22 free fermions in a floor plan of five rectangles

· A ·
B C D
E · ·

The lettered columns are 1, 1 and 1 wide, and the rows, from the top, 2, 1 and 3 high. Spinless fermions fill the lowest 22 levels λₙ of the continuum −∇² in their union, which has hard walls. Bound each level and the total energy. Which level is sin πx sin πy?

Bounds are rounded outwards (lower ones down, upper ones up). Gaps and percentages come from the printed bounds.

With area 8, the Li–Yau bound on the sum is 2π×22²/8 ≥ 380.1. Cutting the region into rectangles, and freeing each side that isn't entirely wall, lowers every level. A rectangle's levels are π² times the sum of (half-waves/length)² along x and y:

piece | size | hard on | levels/π²
A | 1×2 | left, right, top | 1 + (1/4)² = 17/16; 1 + (3/4)² = 25/16; 1 + (5/4)² = 41/16; 1 + (7/4)² = 65/16; 2² + (1/4)² = 65/16; too high: 2² + (3/4)² = 73/16
B | 1×1 | left, top | (1/2)² + (1/2)² = 1/2; (1/2)² + (3/2)² = 5/2; (3/2)² + (1/2)² = 5/2; too high: (3/2)² + (3/2)² = 9/2
C | 1×1 | bottom | 0 + (1/2)² = 1/4; 1 + (1/2)² = 5/4; 0 + (3/2)² = 9/4; 1 + (3/2)² = 13/4; 2² + (1/2)² = 17/4; too high: 0 + (5/2)² = 25/4
D | 1×1 | right, bottom, top | (1/2)² + 1 = 5/4; (3/2)² + 1 = 13/4; (1/2)² + 2² = 17/4; too high: (3/2)² + 2² = 25/4
E | 1×3 | left, right, bottom | 1 + (1/6)² = 37/36; 1 + (1/2)² = 5/4; 1 + (5/6)² = 61/36; 1 + (7/6)² = 85/36; 1 + (3/2)² = 13/4; 2² + (1/6)² = 145/36; 2² + (1/2)² = 17/4; too high: 1 + (11/6)² = 157/36

Hard partitions raise every level:

piece | size | levels/π²
A | 1×2 | 1 + (1/2)² = 5/4; 1 + 1 = 2; 1 + (3/2)² = 13/4; 2² + (1/2)² = 17/4; 1 + 2² = 5; 2² + 1 = 5; too high: 2² + (3/2)² = 25/4
BCD | 3×1 | (1/3)² + 1 = 10/9; (2/3)² + 1 = 13/9; 1 + 1 = 2; (4/3)² + 1 = 25/9; (5/3)² + 1 = 34/9; (1/3)² + 2² = 37/9; (2/3)² + 2² = 40/9; 1 + 2² = 5; 2² + 1 = 5; too high: (4/3)² + 2² = 52/9
E | 1×3 | 1 + (1/3)² = 10/9; 1 + (2/3)² = 13/9; 1 + 1 = 2; 1 + (4/3)² = 25/9; 1 + (5/3)² = 34/9; 2² + (1/3)² = 37/9; 2² + (2/3)² = 40/9; 1 + 2² = 5; 2² + 1 = 5; too high: 2² + (4/3)² = 52/9

Crouzeix–Raviart levels μₙ on triangles of diameter at most h give 1/λₙ ≤ 1/μₙ + (0.1893h)² (Liu). This proves λ₂₅ ≥ 51, which lets the Lehmann–Goerisch method turn 24 piecewise polynomial Ritz functions into lower bounds. Level by level, there are four lower bounds and two upper ones:

n | ≥ cut | ≥ enclosing 3×6 box | ≥ Liu | ≥ Lehmann | ≤ Ritz | ≤ partitioned
1 | 2.46 | 1.37 | 7.58 | 7.6827 | 7.6829 | 10.97
2 | 4.93 | 2.19 | 10.09 | 10.1648 | 10.1649 | 10.97
3 | 10.14 | 3.56 | 11.32 | 11.4085 | 11.4086 | 12.34
4 | 10.48 | 4.66 | 12.22 | 12.2893 | 12.2894 | 14.26
5 | 12.33 | 5.48 | 13.99 | 14.1212 | 14.1213 | 14.26
6 | 12.33 | 5.48 | 15.71 | 15.8391 | 15.8392 | 19.74
7 | 12.33 | 6.85 | 17.88 | 18.0490 | 18.0491 | 19.74
8 | 15.42 | 7.95 | 19.55 | 19.7392 | 19.7393 | 19.74
9 | 16.72 | 8.77 | 23.45 | 23.7723 | 23.7724 | 27.42
10 | 22.20 | 10.14 | 25.63 | 25.9442 | 25.9444 | 27.42
11 | 23.30 | 10.96 | 26.21 | 26.5584 | 26.5586 | 32.08
12 | 24.67 | 10.96 | 30.89 | 31.4900 | 31.4903 | 37.29
13 | 24.67 | 11.24 | 33.86 | 34.4441 | 34.4447 | 37.29
14 | 25.29 | 12.33 | 35.72 | 36.4032 | 36.4040 | 40.58
15 | 32.07 | 14.25 | 37.36 | 38.2125 | 38.2136 | 40.58
16 | 32.07 | 14.25 | 39.58 | 40.3712 | 40.3723 | 41.95
17 | 32.07 | 14.53 | 39.74 | 40.4720 | 40.4729 | 43.87
18 | 39.75 | 16.72 | 41.57 | 42.3764 | 42.3785 | 43.87
19 | 40.09 | 17.82 | 42.19 | 43.0725 | 43.0752 | 49.35
20 | 40.09 | 17.82 | 43.82 | 44.7947 | 44.7983 | 49.35
21 | 41.94 | 18.64 | 46.14 | 47.1945 | 47.2031 | 49.35
22 | 41.94 | 18.64 | 46.42 | 47.4862 | 47.4938 | 49.35

Below, bracketing sums the cut and partitioned columns, and the finer Liu row and the last row sum theirs. The other rows are separate runs. Rows with a polynomial degree use Lehmann–Goerisch and Ritz, on meshes that are plain or graded towards the re-entrant corners. Liu's totals are compared with the last upper bound.

method | size | total ≥ | total ≤ | gap/upper | time
bracketing | 5 and 3 pieces | 517 | 692 | 25% | –
Liu, h = 0.38 | 544 edges | 498.9 | – | 21% | 60 ms
Liu, h = 0.094 | 9088 edges | 620.9 | – | 1.7% | 1.3 s
degree 2 | 161 functions | no bound, as Ritz value 24 is 55.33 | 668.6 | – | 10 ms
degree 3 | 385 functions | 597 | 636 | 6.1% | 50 ms
degree 3, graded | 727 functions | 609 | 634 | 3.9% | 80 ms
degree 5, graded | 3061 functions | 631.886 | 631.917 | 0.0049% | 0.3 s

The function sin πx sin πy vanishes on every grid line, so 2π² = 19.739… is an exact level. Only the enclosure of λ₈ contains it, so it is that level, and simple. It has 8 nodal domains, which is all that Courant's theorem allows.